Contact forces on a line: energy bounds for AAABBB with masses 1 : 2

Particles on a continuous line, at zero total momentum, have H = Σpᵢ²/2mᵢ − Σgᵢⱼ δ(xᵢ − xⱼ), with ħ = 1, masses m_A = 1 and m_B = 2, and couplings g_AA = 1, g_AB = 1 and g_BB = 1. Like particles are bosons. Bound the bottom E of the spectrum of AAABBB, and test its stability.

Bounds given as decimals are rounded outwards (lower ones down, upper ones up), and decimal values of ε down. Percentages come from the printed numbers.

Pairs. If the kinetic energy is shared out as Σaᵢⱼpᵢⱼ², with pᵢⱼ conjugate to xᵢ − xⱼ, each attractive pair contributes at least −g²/4a. With μ the reduced mass, the naive a = 1/(10μ) drops the pairs' overall motion, and Hall and Post's a = (mᵢ + mⱼ)/(2μΣm) does not. Their optimized version also mixes spectators' momenta into each pᵢⱼ (particles are numbered alphabetically). Percentages are gaps to the best upper bound, relative to its size.
The attractive pairs AA, AB and BB get a = (1/5, 3/20, 1/10) and E ≥ 3 × (−5/4) + 9 × (−5/3) + 3 × (−5/2) = −105/4 (116%), or a = (2/9, 1/4, 2/9) and E ≥ 3 × (−9/8) + 9 × (−1) + 3 × (−9/8) = −63/4 (29%). With p₁₂ = (p₁ − p₂)/2, p₁₄ = (p₁ − p₄)/2 − (1/8)(p₂ + p₃ + p₅ + p₆) and p₄₅ = (p₄ − p₅)/2, the shares can be a = (0.2760, 0.2500, 0.1927), rounded down, and E ≥ −15.61 (28%).

Orderings. Cut space into the orderings of the particles, and split each contact's g into shares y and y′ for the two orderings that meet there. In one ordering, give the particles numbers u that step up by y from left to right. Completing the squares |∂ᵢΨ + 2mᵢuᵢΨ|², with Σmu shifted to 0, absorbs those shares and leaves the energy ε = −2[Σmu² − (Σmu)²/Σm], so E ≥ min ε. One choice is y = g/2. Another is Barta's, 2mᵢuᵢ = −∂ᵢ ln ψ for ψ = exp(−Σκᵢⱼ|xᵢ − xⱼ|) with κ = μg, and then ε is ψ's local energy. Mirror images are counted together.
Here κ = 1/2 (AA), 2/3 (AB) and 1 (BB).
ordering | ε for y = g/2 | 2mu from ψ | its ε
AAABBB | −12 | −3, −2, −1, 0, 2, 4 | −12
AABABB | −112/9 | −3, −2, −4/3, 1/3, 2, 4 | −12
AABBAB | −106/9 | −3, −2, −4/3, 2/3, 5/3, 4 | −112/9
AABBBA | −10 | −3, −2, −4/3, 2/3, 8/3, 3 | −40/3
ABAABB | −124/9 | −3, −8/3, −2/3, 1/3, 2, 4 | −104/9
ABABAB | −13 | −3, −8/3, −2/3, 2/3, 5/3, 4 | −12
ABABBA | −100/9 | −3, −8/3, −2/3, 2/3, 8/3, 3 | −116/9
ABBAAB | −118/9 | −3, −8/3, −2/3, 2/3, 5/3, 4 | −12
BAAABB | −16 | −4, −5/3, −2/3, 1/3, 2, 4 | −32/3
BAABAB | −136/9 | −4, −5/3, −2/3, 2/3, 5/3, 4 | −100/9
Halving is limited by BAAABB, where u = (0, 1/2, 1, 3/2, 2, 5/2) and E ≥ −2[24 − 12²/9] = −16 (31%). Barta's choice is limited by AABBBA, and gives E ≥ −40/3 (9.5%).

Best shares. Maximizing min ε, with y + y′ ≥ g at each contact, is a convex problem, whose solution is rounded here. The last column compares its multipliers with the orderings' probabilities in the best one-term trial state, each rounded so that they add up to 1.
ordering | y | ε | probability
AAABBB | 0.5, 0.5, 0.516, 0.5, 0.5 | −12.20 | 0.105 / 0.107
AABABB | 0.5, 0.626, 0.484, 0.399, 0.5 | −12.20 | 0.100 / 0.101
AABBAB | 0.5, 0.622, 0.5, 0.601, 0.28 | −12.19 | 0.109 / 0.108
AABBBA | 0.5, 0.617, 0.5, 0.5, 0.72 | −12.20 | 0.162 / 0.153
ABAABB | 0.734, 0.374, 0.5, 0.394, 0.5 | −12.19 | 0.084 / 0.087
ABABAB | 0.731, 0.378, 0.506, 0.606, 0.276 | −12.19 | 0.092 / 0.093
ABABBA | 0.726, 0.383, 0.5, 0.5, 0.724 | −12.19 | 0.138 / 0.131
ABBAAB | 0.729, 0.5, 0.494, 0.5, 0.274 | −12.21 | 0.092 / 0.093
BAAABB | 0.266, 0.5, 0.5, 0.389, 0.5 | −12.20 | 0.056 / 0.061
BAABAB | 0.269, 0.5, 0.5, 0.611, 0.271 | −12.19 | 0.062 / 0.066
So E ≥ −12.21, and with six decimals in y, E ≥ −12.190 (0.099%, 0.1 s).

Upper bounds. The state exp(−Σ c × gap between neighbours) is continuous if each rate c depends only on the two groups that the gap separates, and an ordering then has weight Π1/c, as does its mirror image.
Barta's ψ has c = 3 (A|AABBB), 4 (B|AAABB), 5 (AA|ABBB), 17/3 (AB|AABB), 6 (BB|AAAB), 6 (AAA|BBB) and 19/3 (AAB|ABB), and the weighted mean of its ε gives E ≤ −12.15. Rates (2.9, 4.1, 4.9, 5.7, 6.1, 6, 6.4) give −12.173, and a sum of six such terms gives −12.178 (3.5 s).

Result. The same method bounds the fragments, whose energies are the break-up thresholds. For the whole cluster, −12.190 ≤ E ≤ −12.178. The thresholds obey E(AABBB) ≥ −7.462, E(AAABB) ≥ −6.480, E(ABBB) + E(AA) ≥ −4.398 and E(AABB) + E(AB) ≥ −3.793, and the rest are no lower than the last, so AAABBB is stable by at least 4.7.